The transverse-field Ising model on a strip of 5 edge-sharing triangles, at Γ = 4

With Pauli matrices on 7 sites, H = C − Γ Σ Xᵢ and C = Σ J ZᵢZⱼ over 11 bonds:
J = 1 on 1–2, 1–3, 2–3, 2–4, 3–4, 4–6, 5–6, 5–7, 6–7
J = −1 on 3–5, 4–5
Bound the lowest energy E₀.

Bounds are rounded outwards (lower ones down, upper ones up), and the values g(b) are rounded down before they are summed. Errors come from the printed bounds.

C is least, −5, in 14 configurations, such as {1,3,4,5} down, which frustrates 1–3, 3–4, 6–7. So −5 − 7×4 = −33 ≤ E₀ ≤ −28, the energy with every X = 1. Give each site half of its bonds' energy, of size at most ½Σ|J|. Xᵢ anticommutes with that, so E₀ ≥ −2×√(4² + 1²) − 2×√(4² + 1.5²) − 3×√(4² + 2²) ≥ −30.207.

No off-diagonal element is positive, so E₀ ≥ min Hψ/ψ over configurations, for any ψ > 0 (Barta). Take ψ = r^(C/2) with r = 0.89. If flipping site i raises C by 2bᵢ, then Hψ/ψ = Σ g(bᵢ) with g(b) = −b/2 − 4×0.89ᵇ, which is at least −4.51 at b = 4, −4.32 at 3, −4.169 at 2, −4.06 at 1, −4 at 0, −3.995 at −1, −4.05 at −2, −4.175 at −3, −4.376 at −4. The worst configuration at each value of C:
C | configurations | down spins of the worst | Hψ/ψ
−5 | 14 | {1,3,4,5} | g(4) + g(3) + g(2) + g(1) + 3g(0) ≥ −29.059
−3 | 26 | {2,3,4,5} | g(4) + g(2) + g(1) + 3g(0) + g(−1) ≥ −28.734
−1 | 26 | {1,2,3,6} | g(4) + g(3) + 2g(0) + g(−1) + 2g(−2) ≥ −28.925
1 | 30 | {1…5} | g(4) + g(1) + 2g(0) + 2g(−2) + g(−3) ≥ −28.845
3 | 18 | {1,3,4} | g(3) + 2g(0) + g(−1) + 2g(−2) + g(−4) ≥ −28.791
5 | 6 | {5,6} | g(2) + g(1) + 3g(−2) + g(−3) + g(−4) ≥ −28.93
7 | 6 | {1,2,3,4,6} | g(1) + g(0) + 2g(−2) + g(−3) + 2g(−4) ≥ −29.087
9 | 2 | {1,2,3,4} | g(−1) + 3g(−2) + g(−3) + 2g(−4) ≥ −29.072
So Barta's bound is E₀ ≥ −29.087.

The eigenvector certifies −28.62619 ≤ E₀ ≤ −28.62618. It has mean X ≈ 0.98, and weight ≈ 0.19 on the 14 minima of C. Optimized Barta and Rayleigh bounds, with sizes counted after symmetry, and errors from that upper end relative to the 0.62618 that it gains below −28:
  log ψ ∝ C (1 parameter): −29.065 (70%) and −28.6227 (0.56%)
  a weight per bond (11 parameters): −28.877 (40%) and −28.6242 (0.32%)
  + ZᵢZⱼ at distance 2 (18 parameters): −28.656 (4.8%) and −28.62615 (<0.01%)
  + all ZᵢZⱼ (21 parameters): −28.651 (4.0%) and −28.62616 (<0.01%)
  + any function of each bᵢ (29 parameters): −28.6292 (0.48%) and −28.62617 (<0.01%)
Minimizing ⟨H⟩ subject only to ⟨O†O⟩ ≥ 0 needs no enumeration. It gives −28.6360 (1.6%; 70 moments) with O spanned by 1 and single Paulis, −28.6360 (1.6%; 150 moments) with bond ZZ too and −28.62619 (<0.01%; 833 moments, 0.7 s) with all bond strings.

The two simple lower bounds at other fields, each retuned, with wC shared out among the sites and the rest bounded by C's minimum:
Γ | w | anticommutation ≥ | r | Barta ≥ | E₀ ≤
0.25 | 0.1 | −6.59 | 0.5 | −5.99 | −5.70
1 | 0.3 | −11.28 | 0.704 | −9.80 | −9.02
3 | 0.95 | −23.84 | 0.8603 | −22.36 | −21.81
10 | 1 | −70.92 | 0.9524 | −70.47 | −70.26